An exciton in a polarizable monolayer

The Rytova–Keldysh attraction with screening length r₀ = 0.5 is v = ∫₀^∞ e^(−t) dt/√(r² + 0.25t²). In excitonic units the relative motion in the continuum plane has H = −½∇² + V, with V = −v. Enclose E, the lowest level with angular momentum m = 0.

Bounds are rounded outwards (lower ones down, upper ones up), and coefficients so as to lower each tangent and raise the parabola. Gaps and percentages come from the printed numbers.

Near 0, v ≈ 2 ln(0.5615/r) + 4r, and far out v ≈ 1/r − 0.25/r³. Since V ≥ −1/r, the Coulomb level with no nodes, n = 1/2, gives E ≥ −1²/(2·0.5²) = −2. V is convex in 1/r, so it lies above its tangent at r = 0.47, −0.469 − 0.5208/r. Hence E ≥ −0.469 − 0.5208²/(2·0.5²) ≥ −1.012. V is concave in r², so it lies below the parabola −1.011 + 0.1822r² that touches at r = 1.3. Its frequency is ω = √0.3644, so E ≤ −1.011 + ω ≤ −0.407.

The positive function ψ = (r + 0.33)^(0.363) exp(−1.27r) has
  Hψ/ψ = V − 0.80645 + 0.085/r + 1.01101/(r + 0.33) + 0.1156155/(r + 0.33)².
Interval arithmetic shows that this exceeds −0.809 everywhere, so by Barta's theorem E does too.
Some values, each from the unrounded v:
r | r·v | V | tangent | parabola | Hψ/ψ
0.03 | 0.179 | −5.97 | −17.8 | −1.01 | −0.244
0.1 | 0.379 | −3.79 | −5.68 | −1.01 | −0.775
0.3 | 0.637 | −2.12 | −2.21 | −0.995 | −0.749
0.5 | 0.755 | −1.51 | −1.51 | −0.965 | −0.760
0.8 | 0.846 | −1.06 | −1.12 | −0.894 | −0.772
1 | 0.881 | −0.881 | −0.990 | −0.829 | −0.777
2 | 0.955 | −0.477 | −0.729 | −0.282 | −0.786
3 | 0.977 | −0.326 | −0.643 | 0.629 | −0.790
5 | 0.991 | −0.198 | −0.573 | 3.54 | −0.794

Temple's E ≥ ⟨H⟩ − variance/(ρ − ⟨H⟩) needs a floor ρ under all but one level of m = 0. The tangent at r = 2.5, with n = 3/2, gives −0.021 − 0.9162²/(2·1.5²) ≥ −0.2076. That is used as ρ. The trial φ = (1 + 1.7r)exp(−1.7r) has Hφ = (2.89 − 2.4565r)exp(−1.7r) + Vφ, so ⟨H⟩ ≈ 0.4817 − 1.2426 = −0.7609, the first term being kinetic, with variance 0.0534. Subtracting 0.0534/0.553 gives E ≥ −0.858.

Lehmann's and Ritz's bounds from (1 + αr)exp(−αr), with a geometric sequence of α chosen afresh in each row. The moments (uncertified) are Ritz's, and the variance is that of the mixture with the highest Temple bound. Gaps are relative to the binding at the best upper bound.
functions | first α | ratio | ⟨r⟩ | ⟨v⟩ | variance | lower | upper | gap/binding | seconds, given the α
1 | 1.7 | – | 0.915 | 1.24 | 0.053 | −0.858 | −0.760 | 0.13 | 0.06
2 | 1.4 | 3 | 1.04 | 1.17 | 0.0084 | −0.782 | −0.766 | 0.021 | 0.03
3 | 1.4 | 3 | 1.04 | 1.17 | 0.0052 | −0.7749 | −0.7666 | 0.011 | 0.03
5 | 0.5 | 3 | 1.00 | 1.19 | 0.0016 | −0.7694 | −0.7677 | 0.0022 | 0.05
8 | 0.7 | 2 | 1.00 | 1.19 | 1.0e-4 | −0.768025 | −0.767933 | 1.2e-4 | 0.07
12 | 0.09 | 2 | 1.00 | 1.19 | 1.7e-5 | −0.767966 | −0.767942 | 3.1e-5 | 0.1
17 | 0.9 | 1.5 | 1.00 | 1.19 | 2.9e-7 | −0.76794539 | −0.76794490 | 6.4e-7 | 0.1

So −0.76794539 ≤ E ≤ −0.76794490. Half of the variance comes from r < 0.061 with one function, and from r < 1.8e-4 with 17. Relative to the binding energy, the earlier lower bounds fall short of the best upper one by 160% (Coulomb), 32% (tangent) and 5.3% (Barta). With reduced mass 0.2 and mean permittivity 6, the units are 1.59 nm and 151 meV, and the binding is about 116 meV.

Varying r₀:
r₀ | tangent | parabola | lower | upper
0.175 | −1.5 | −0.475 | −1.14827 | −1.14821
0.35 | −1.18 | −0.437 | −0.89343 | −0.89341
0.5 | −1.012 | −0.407 | −0.76795 | −0.76794
0.7 | −0.862 | −0.372 | −0.65705 | −0.65703
1.4 | −0.592 | −0.293 | −0.45887 | −0.45885